A spin-7 Bose gas with collision energies 9, 2, 1, 9, 0, 6, 6, 3: bounds for all particle numbers

N bosons of spin f = 7 share one spatial mode, so each has 15 states. With n_F the number of pairs of total spin F = 0, 2, 4, 6, 8, 10, 12, 14,
H = 9 n₀ + 2 n₂ + n₄ + 9 n₆ + 6 n₁₀ + 6 n₁₂ + 3 n₁₄.
Bound the ground-state energy E_N for every N, and the energy per pair e = lim 2E_N/N².

Bounds are rounded outwards (lower ones down, upper ones up), and the certificate's constant and x_F terms down. Gaps and percentages come from the printed numbers, and pair fractions are rounded to sum to 1.

The energy per pair is linear in the fractions x_F of pairs with each F, and any condensate bounds it from above. In one Zeeman state the x_F are squared Clebsch–Gordan coefficients, and the energies are about 3 for |7⟩, 4.444 for |6⟩, 4.787 for |5⟩, 3.327 for |4⟩, 4.820 for |3⟩, 3.882 for |2⟩, 3.775 for |1⟩ and 4.205 for |0⟩. The lowest has x = (0, 0, 0, 0, 0, 0, 0, 1). Among all superpositions of two Zeeman states, the following have the two lowest interior minima. The state √p |6⟩ + √(1 − p) |−4⟩ has at most (40/9) p² + 3.3268 (1 − p)² + 4.3306 p(1 − p), which is at most 2.935 at p = 0.338. The state √p |4⟩ + √(1 − p) |−3⟩ has at most 3.3268 p² + 4.8200 (1 − p)² + 6.4013 p(1 − p), which is at most 3.318 at p = 0.928. Varying all 15 amplitudes gives e ≤ 2.935, with x ≈ (0, 0.03382, 0.13164, 0, 0.27186, 0.19436, 0.15476, 0.21356).

For k = 1, …, 14, the rank-k multipole's square, N + 2 Σ R_k(F) n_F with the 6j symbol R_k(F) = 15{7 7 F; 7 7 k}, isn't negative. So G_k = Σ R_k(F) x_F ≥ −1/(N − 1), which tends to 0. Minimizing over the x_F under such conditions bounds e from below. Start from e ≥ 0 at x₈ = 1, and each time impose the violated one that gains most. Only the closest runners-up are named, and bounds come from the unrounded minima.
1. G₈ ≈ x₀ − 0.3177 x₂ + 0.0043 x₄ + 0.1697 x₆ − 0.2353 x₈ + 0.2083 x₁₀ + 0.2117 x₁₂ + 0.0061 x₁₄ is −0.235 there. Imposing G₈ ≥ 0 gives e ≥ 0.982, at x₄ ≈ 0.982 and x₈ ≈ 0.018. In its place, G₁ (which was −0.36) would give 0.869, G₉ (which was −0.23) would give 0.685 and G₅ (which was −0.36) would give 0.469.
2. G₉ ≈ −x₀ + 0.4508 x₂ − 0.2781 x₄ + 0.2069 x₆ − 0.2348 x₈ + 0.3669 x₁₀ + 0.0921 x₁₂ + 0.0015 x₁₄ is −0.277 there. Imposing G₉ ≥ 0 gives e ≥ 2.379, at x₂ ≈ 0.167, x₄ ≈ 0.591 and x₁₀ ≈ 0.242. In its place, G₁ (which was −0.81) would give 1.935, G₁₁ (which was −0.22) would give 1.469 and G₆ (which was −0.42) would give 1.393.
3. G₆ = (369512 x₀ + 29051 x₂ − 159158 x₄ + 70665 x₆ + 62700 x₈ − 123101 x₁₀ + 147862 x₁₂ + 20449 x₁₄)/369512 is −0.322 there. Imposing G₆ ≥ 0 gives e ≥ 2.817, at x₀ ≈ 0.133, x₂ ≈ 0.461, x₄ ≈ 0.347 and x₁₀ ≈ 0.059. In its place, G₁ (which was −0.65) would give 2.620.
4. G₁₂ ≈ x₀ − 0.2668 x₂ − 0.1796 x₄ + 0.4002 x₆ + 0.2117 x₈ + 0.0296 x₁₀ + 0.0011 x₁₂ + 5×10⁻⁶ x₁₄ is −0.051 there. Imposing G₁₂ ≥ 0 gives e ≥ 2.846, at x₀ ≈ 0.112, x₂ ≈ 0.357, x₄ ≈ 0.262, x₈ ≈ 0.125 and x₁₀ ≈ 0.144. In its place, G₃ (which was −0.50) would give 2.838.
5. G₅ ≈ −x₀ − 0.2982 x₂ + 0.404 x₄ + 0.1767 x₆ − 0.3576 x₈ + 0.0529 x₁₀ + 0.2112 x₁₂ + 0.1291 x₁₄ is −0.15 there. Imposing G₅ ≥ 0 gives e ≥ 2.858, at x₀ ≈ 0.046, x₂ ≈ 0.155, x₄ ≈ 0.149, x₈ ≈ 0.091, x₁₀ ≈ 0.103 and x₁₄ ≈ 0.456. In its place, G₁ (which was −0.71) would give 2.857.
All 14 now hold. As Σ x_F = 1,
9 x₀ + 2 x₂ + x₄ + 9 x₆ + 6 x₁₀ + 6 x₁₂ + 3 x₁₄ ≥ 2.8575 + 8.92 G₈ + 4.58 G₉ + 1.26 G₆ + 0.617 G₁₂ + 0.0781 G₅ + 0.0036 x₀ + 3.1798 x₆ + 0.3108 x₁₂,
so for every N, 2.8575 N(N − 1) − 15.4551 N ≤ 2E_N ≤ 2.935 N(N − 1). This certificate is rounded. The unrounded one, which isn't printed, proves the stronger 2.858.

Unrounded, the best condensate has, for k ≤ 8, G₁ ≈ 0.0070, G₂ ≈ 0.012, G₃ ≈ 0.099, G₄ ≈ 0.096, G₅ ≈ 0.016, G₆ ≈ 0.0011, G₇ ≈ 0.14, G₈ ≈ 0.00040. With its energy rounded up to 2.935, the excess of 0.0775 over 2.8575 comes from the certificate's terms (multiplier times value in the unrounded state), led by 0.3108·0.155 for x₁₂ (62%), 0.617·0.0308 for G₁₂ (25%), 8.92·0.000400 for G₈ (5%) and 4.58·0.000691 for G₉ (4%).

Any q of the bosons have at least the q-particle ground energy, so that energy per pair also bounds e. It can be taken for the plain H, or after subtracting the best multiples of the G_k.
q | levels | e ≥, plain | e ≥, with G_k | gap | time
2 | 8 | 0.000 | 2.858 | 5.9% | 2 ms
3 | 32 | 0.833 | 2.859 | 5.9% | 0.3 s
4 | 126 | 1.752 | 2.867 | 5.2% | 0.8 s
Gaps are shares of 127/30 − 2.935, the gain over the mean pair energy. So 2.867 ≤ e ≤ 2.935, with the lower bound from the row q = 4, whose own certificate isn't printed. With the energy capped at that upper bound, the linear program proves that the optimal condensate has x₀ ≤ 0.053 and a spin per boson, √(56 G₁), of at most 6.81.

At finite N, the bounds on E_N are:
N | ≥ (same certificate) | ≥ (linear program at this N) | ≤ (diagonalization) | ≤ (condensate)
4 | −13.8 | 0.5 | 10.6 | 17.7
5 | −10.1 | 4.0 | 19.9 | 29.4
6 | −3.6 | 8.9 | 32.6 | 44.1
8 | 18.1 | 28.6 | 67.8 | 82.2